Ising network of seven spins with a mode that stretches one bond and shortens another

With Pauli matrices X, Y, Z, and no cut-off on the quanta, whose energy is the unit,
H = h + a†a + gV(a + a†), g = 0.6,
h = X₁ + X₂ + X₃ + X₄ + X₅ + X₆ + X₇ + Z₁Z₂ + Z₂Z₃ + Z₂Z₆ + Z₃Z₄ + Z₃Z₅ + Z₄Z₅ + Z₅Z₆ + Z₅Z₇,
V = −Z₁Z₂ + Z₃Z₄.
Enclose the lowest energy E.

Bounds are rounded outwards (lower ones down, upper ones up). Gaps come from the printed numbers.

h has the lowest level −8.975. With |A|² = A†A, dropping |a + gV|² leaves h − 0.36V² ≥ −9.773, where
V² = 2 − 2Z₁Z₂Z₃Z₄.
The bound ignores the commutators
C = [h, V] = 2i(Y₁Z₂ + Z₁Y₂ − Y₃Z₄ − Z₃Y₄),
D = [V, C] = −4(X₁ + X₂ + X₃ + X₄),
C†C = 16 + 8(X₁X₂ + X₃X₄) − 8(Y₁Z₂Y₃Z₄ + Y₁Z₂Z₃Y₄ + Z₁Y₂Y₃Z₄ + Z₁Y₂Z₃Y₄).

Eigenstates have ⟨[H, Va]⟩ = ⟨(C − V)a − gV²⟩ = 0. Adding cg times this and its adjoint turns the square into |a + g(1 − c)V − gcC|², and leaves h − g²[(1 + c²)V² − c(1 − c)D + c²C†C]. Its lowest level, a lower bound on E for any c, is at least −9.605 at c = 0.05, −9.504 at 0.1, −9.472 at 0.15, −9.508 at 0.2 and −9.618 at 0.25 (near the best of eleven values tried, 50 ms in all). For c = 0.15 the operator is
h − 0.3681V² + 0.0459D − 0.0081C†C = −0.8658 + 0.8164(X₁ + X₂ + X₃ + X₄) + X₅ + X₆ + X₇ − 0.0648(X₁X₂ + X₃X₄) + Z₁Z₂ + Z₂Z₃ + Z₂Z₆ + Z₃Z₄ + Z₃Z₅ + Z₄Z₅ + Z₅Z₆ + Z₅Z₇ + 0.0648(Y₁Z₂Y₃Z₄ + Y₁Z₂Z₃Y₄ + Z₁Y₂Y₃Z₄ + Z₁Y₂Z₃Y₄) + 0.7362Z₁Z₂Z₃Z₄.

The adiabatic bound works with the coordinate q = (a + a†)/2 instead. The zero-point energy of an oscillator of frequency κ gives a†a ≥ (1 − κ²)q² − (1 − κ)/2, and what is left can be minimized at each q. The lowest level of h + 1.2qV is concave in q, so it lies above its chords, and its slope is at most 2.4 in size. At q = −1.4, −1.2, …, 1.4 it is at least −10.978, −10.589, −10.221, −9.881, −9.578, −9.32, −9.117, −8.976, −8.899, −8.886, −8.937, −9.048, −9.219, −9.443, −9.715. With κ = 0.3 the worst piece is −8.521 + 1.7q + 0.91q² − 0.35, at q ≈ −0.934, so E ≥ −9.665. A finer and wider grid gives −9.662 at κ = 0.3, and a coherent state at q = −0.8 gives E ≤ −9.240.

Ritz gives −9.198 with 1 quantum, −9.291 with 2, −9.3460 with 4 and −9.3514049 with 8. From below, E ≥ x if every 128×128 pivot Fₙ = h + n − x − (n + 1)g²VFₙ₊₁⁻¹V is positive, where a completed square shows Fₙ ≥ n/2 for large n. With that and Ritz at 19 quanta, E is in [−9.3514110, −9.3514109] (0.4 s). Relative to the shift from h's level (≈ 0.376) the gaps are 112% (square), 32% (commutator) and 83% (adiabatic).

uncertified means | h | V² | D | C†C
lowest level at c = 0 | −8.86 | 2.53 | 11.35 | 21.54
at c = 0.15 | −8.79 | 2.66 | 10.19 | 21.31
Ritz state, with ⟨a†a⟩ ≈ 0.53 | −8.64 | 2.70 | 9.44 | 23.08

As g varies, with the lower bounds on the left:
g | square | commutator (c) | adiabatic (κ) | E | coherent state
0.15 | −9.019 | −8.998 (0.15) | −9.059 (0.9) | [−8.990, −8.989] | −8.980
0.3 | −9.153 | −9.072 (0.15) | −9.179 (0.75) | [−9.037, −9.036] | −8.998
0.45 | −9.396 | −9.214 (0.15) | −9.359 (0.55) | [−9.138, −9.137] | −9.051
0.6 | −9.773 | −9.472 (0.15) | −9.662 (0.3) | [−9.352, −9.351] | −9.240
0.9 | −11.064 | −10.672 (0.1) | −11.025 (0.1) | [−10.580, −10.579] | −10.544
1.2 | −13.212 | −12.937 (0.05) | −13.351 (0.05) | [−12.873, −12.872] | −12.859